Temple's bound for H₆⁵⁺ as an uneven chain

Nuclei 1–6, each of charge 1, are fixed on the z axis at 0, 1.5, 3.75, 5.25, 6.75 and 9. An electron in ℝ³, at distances r₁, …, r₆ from them, has H = −½Δ − 1/r₁ − … − 1/r₆ in atomic units. We enclose its ground energy E from a trial function's mean ⟨H⟩ and variance σ².

Bounds are rounded outwards (lower ones down, upper ones up), and gaps come from the printed numbers. Each basis's ⟨H⟩ and Eckart's numerator are rounded up, and ρ and Eckart's denominator down.

The point group is C∞v, and no two sites are equivalent. The distances, which the sums use unrounded, are
site | to 1 | to 2 | to 3 | to 4 | to 5 | to 6 | others' charge/distance, summed | ⟨H⟩ in its 1s orbital
1 | 0 | 1.5 | 3.75 | 5.25 | 6.75 | 9 | 1.38 | −1.80
2 | 1.5 | 0 | 2.25 | 3.75 | 5.25 | 7.5 | 1.70 | −2.10
3 | 3.75 | 2.25 | 0 | 1.5 | 3 | 5.25 | 1.90 | −2.30
4 | 5.25 | 3.75 | 1.5 | 0 | 1.5 | 3.75 | 2.06 | −2.39
5 | 6.75 | 5.25 | 3 | 1.5 | 0 | 2.25 | 1.78 | −2.18
6 | 9 | 7.5 | 5.25 | 3.75 | 2.25 | 0 | 1.15 | −1.63

The ground state has no node, so the group leaves it unchanged, and all trial functions below are invariant too. If ρ is at most the next level of that symmetry, then ⟨(H−E)(H−ρ)⟩ ≥ 0, so E ≥ ⟨H⟩ − σ²/(ρ − ⟨H⟩) once ⟨H⟩ < ρ. Birman–Schwinger with N Sturmian shells on each of the 6 sites and a bounded tail certifies these floors under the first three such levels:
N | lowest | second | third | time
2 | −3.85 | −3.77 | −3.63 | 20 ms
4 | −2.83 | −2.60 | −2.44 | 20 ms
6 | −2.63 | −2.34 | −2.17 | 30 ms
8 | −2.59 | −2.27 | −2.09 | 70 ms
12 | −2.57 | −2.23 | −2.05 | 0.2 s
20 | −2.564 | −2.222 | −2.034 | 2.1 s
So take ρ = −2.23.

As a first trial function u, add up
e^(−1.5r₂²);
e^(−0.2r₃²) + 7e^(−1.5r₃²);
3e^(−0.2r₄²) + 10e^(−1.5r₄²);
5e^(−1.5r₅²).
With T = −½Δ and V = T − H, normalized u has ⟨T⟩ = 0.723, ⟨V⟩ = 3.228, ‖Tu‖² = 1.707, 2⟨Tu,Vu⟩ = 6.756 and ⟨V²⟩ = 12.020. So ⟨H⟩ is in [−2.506, −2.505] and σ² = ‖Hu‖² − ⟨H⟩² ≈ 1.707 − 6.756 + 12.020 − 6.276, from unrounded integrals, is at most 0.697, which gives E ≥ −2.506 − 0.697/0.275 ≥ −5.05.

Now give each site Gaussians with exponents 0.04×2.5ʲ, j = 0–31 for s, 1–10 for p, 1–6 for d and 2–4 for f, and keep their combinations of that symmetry; the interval integrals take 14 s. Temple uses the Ritz vector, and Lehmann's bound is Temple's maximized over the basis, which grows in j or in angular momentum, whichever gives the smaller σ². The split is the percentage of σ² within 0.1 of a site, from 0.1 to 1, and beyond 1 (uncertified).
basis | size | ⟨H⟩ | σ² ≤ | split | Temple | Lehmann | its gap/(−E)
s, j≤3 | 24 | −2.507 | 0.606 | 41/52/7 | −4.70 | −4.52 | 79%
s, j≤6 | 42 | −2.558 | 0.310 | 85/14/1 | −3.51 | −3.40 | 33%
s, j≤10 | 66 | −2.559 | 0.0686 | 80/17/3 | −2.77 | −2.76 | 7.8%
s, j≤15 | 96 | −2.5595 | 0.0195 | 33/59/8 | −2.619 | −2.613 | 2.1%
sp, j≤15 | 156 | −2.5613 | 0.00903 | 67/26/7 | −2.589 | −2.587 | 1.0%
sp, j≤20 | 186 | −2.56135 | 0.00369 | 20/64/16 | −2.5725 | −2.5711 | 0.38%
spd, j≤20 | 222 | −2.56164 | 0.000630 | 94/5/1 | −2.5636 | −2.5635 | 0.073%
spd, j≤25 | 252 | −2.561647 | 0.000102 | 65/28/7 | −2.56196 | −2.56192 | 0.011%
spd, j≤31 | 288 | −2.5616476 | 4.46×10⁻⁵ | 19/64/17 | −2.561783 | −2.561747 | 0.0039%
spdf, j≤31 | 306 | −2.5616478 | 3.76×10⁻⁵ | 19/63/18 | −2.561762 | −2.561733 | 0.0033%
In the last row Temple's bound is 3.76×10⁻⁵/0.332 ≈ 0.00011 under ⟨H⟩, and beats the Sturmian floor −2.564.

Raising the top exponent from 3.6×10⁶ to 3.6×10⁸ divides σ² by 6.2 and lifts Temple's bound by 0.0016, while the unrounded ⟨H⟩ moves by less than 10⁻⁹. A missing cusp costs variance in proportion to (charge × ψ)² at the site. The best ψ has |ψ| = 0.024 at {1}, |ψ| = 0.084 at {2}, |ψ| = 0.42 at {3}, |ψ| = 0.59 at {4}, |ψ| = 0.31 at {5} and |ψ| = 0.025 at {6}, which, counting every site, predicts shares of <1%, 1%, 28%, 55%, 15% and <1%; within 0.1 of the sites, the row spd, j≤20 has <1%, 1%, 28%, 55%, 15% and <1%.

Leaving out some of the 306 functions moves the two unrounded bounds as follows:
left out | ⟨H⟩ rises by | Lehmann falls by
j>10 | 5.5×10⁻⁶ | 0.16
exponents up to 0.1 | 5.4×10⁻⁶ | 3.9×10⁻⁵
p | 0.00018 | 0.0071
d | 0.00018 | 0.0053
f | 2.6×10⁻⁷ | 1.4×10⁻⁵
those on {1} | 3.7×10⁻⁵ | 9.5×10⁻⁵
those on {2} | 0.00058 | 0.00048
those on {3} | 0.011 | 0.033
those on {4} | 0.021 | 0.17
those on {5} | 0.0056 | 0.010
those on {6} | 7.7×10⁻⁵ | 0.00068

The second level's floor from N = 4, −2.60, is under E itself and can't serve as ρ. With ρ = −2.34 from N = 6, Temple's last gap would be 0.00017 in place of 0.00011. Lehmann's method with two levels under ρ = −2.04 gives E ≥ −2.561702. Its floor for the second level of this symmetry, with the second Ritz value, puts that level in [−2.21961, −2.21948], which is [0.34203, 0.34223] above E. By Eckart's inequality, at most (⟨H⟩ − E)/(ρ − E) ≤ 5.5×10⁻⁵/0.331 ≤ 0.00017 of the last Ritz vector's squared norm lies outside the true state. Altogether −2.561702 ≤ E ≤ −2.5616478.